Quantum bond vibrations in an acyclic C₁₃H₁₅ skeleton

In a Su–Schrieffer–Heeger model without Coulomb terms, 13 π electrons in all, each of spin ½, move on 13 carbon atoms, bonded along 1–2–3–4–5–6–7–8–9–10, 5–13, 6–11–12. The one-electron matrix h has −t on each of the 12 bonds, and each t is the coordinate of its own untruncated oscillator, with the potential (t − 1)²/κ and the quantum ω. In units of an unstrained bond's hopping, κ = 0.6 and ω = 0.1. Enclose the ground energy E, counted from the free oscillators' zero-point energy.

Bounds are rounded outwards (lower ones down, upper ones up), and both terms of a bond's energy are rounded so as to lower it. The tables' gaps come from the printed numbers.

At t = 1, det(x + h) = x(x¹² − 12x¹⁰ + 53x⁸ − 108x⁶ + 103x⁴ − 41x² + 5). The occupied Hückel levels are −2.172, −1.713, −1.494, −1.155, −0.755, −0.462, 0, the last singly, which before rounding give −15.500. A Lewis structure that doubles 1–2, 3–4, 5–13, 7–8, 9–10, 11–12, at t = 1.6, gives E ≤ −6·2.6 = −15.6.

At any geometry the electrons' energy is at least −tr|X|, with X = h − μ, and tr|X| ≤ tr(A + XA⁻¹X)/2 for every matrix A > 0. That is quadratic in the t's, so H lies above a set of softened harmonic oscillators. For μ = 0 and a diagonal A, each atom adds −A/2. A bond gains −ct², with c the mean of 1/A on its two atoms, and its ground energy is −c/(1 − κc) + (ω/2)(√(1 − κc) − 1).
A = 2, as in McClelland's bound, gives E ≥ −13·1 − 12(0.7143 + 0.0082) = −21.67. Better, take A = 1.5 on the four atoms with one bond, 2 on the seven atoms with two bonds and 2.4 on the two atoms with three bonds:
three bonds of type 1–2: c = 7/12, 1 − κc = 13/20, energy −0.8975 − 0.0097
one bond of type 1–3: c = 13/24, 1 − κc = 27/40, energy −0.8025 − 0.009
four bonds of type 2–2: c = 1/2, 1 − κc = 7/10, energy −0.7143 − 0.0082
three bonds of type 2–3: c = 11/24, 1 − κc = 29/40, energy −0.6322 − 0.0075
one bond of type 3–3: c = 5/12, 1 − κc = 3/4, energy −0.5556 − 0.0067
So E ≥ −(4·1.5 + 7·2 + 2·2.4)/2 − 3·0.9072 − 1·0.8115 − 4·0.7225 − 3·0.6397 − 1·0.5623 = −21.3045.

From above, relaxing the bonds to t = 1 + κp, with p the bond order, moves the levels to −2.90, −2.38, −2.09, −1.67, −1.17, −0.81, 0, at an elastic cost of 3.294. From the unrounded levels, that determinant gives E ≤ −18.748, and mixing in states with one phonon and one electron–hole pair gives E ≤ −18.781 (10 ms). The tables give upper minus lower bound relative to the upper bound's gain over Hückel, here 3.281. The choice A = |X|, with μ at the Fermi level, makes the inequality exact at one geometry, but here μ lies on the half-filled level, so |X| is singular. The first two rows are worked above, and the last bound is a separate certificate with a full matrix A.
A | E ≥ | gap
a number | −21.67 | 88%
by number of bonds | −21.3045 | 77%
optimized (6 ms) | −19.071 | 8.8%

The optimized A leaves frequencies of 0.36, 0.42, 0.45, 0.47, 0.68, 0.73, 0.77, 0.80, 0.83, 0.84, 0.84, 0.86 times ω. Against the determinant it loses 0.323, 39% of that in the potential's minimum and 61% in zero-point energy, while the phonon admixture gains 0.033. Uncertified:
bonds | relaxed t | mean t in the lower bound
1–2 | 1.55 | 1.55
2–3 | 1.24 | 1.24
3–4 | 1.52 | 1.51
4–5 | 1.22 | 1.22
5–6 | 1.25 | 1.25
5–13 | 1.48 | 1.48
6–7 | 1.35 | 1.34
6–11 | 1.27 | 1.27
7–8 | 1.43 | 1.43
8–9 | 1.28 | 1.28
9–10, 11–12 | 1.52 | 1.52

one change | range of relaxed t | E ≥, optimized A | E ≤ | gap
ω = 0.03 | as above | −18.922 | −18.758 | 5.0%
ω = 0.3 | as above | −19.423 | −18.839 | 17%
ω = 0.5 | as above | −19.733 | −18.888 | 25%
ω = 1 | as above | −20.432 | −18.983 | 42%
κ = 0.1 | 1.04 to 1.09 | −16.128 | −16.042 | 16%
κ = 0.2 | 1.08 to 1.18 | −16.720 | −16.585 | 12%
κ = 0.3 | 1.12 to 1.27 | −17.308 | −17.131 | 11%
κ = 1.2 | 1.37 to 2.13 | −22.640 | −22.131 | 7.7%
κ = 1.5 | 1.43 to 2.43 | −24.456 | −23.827 | 7.6%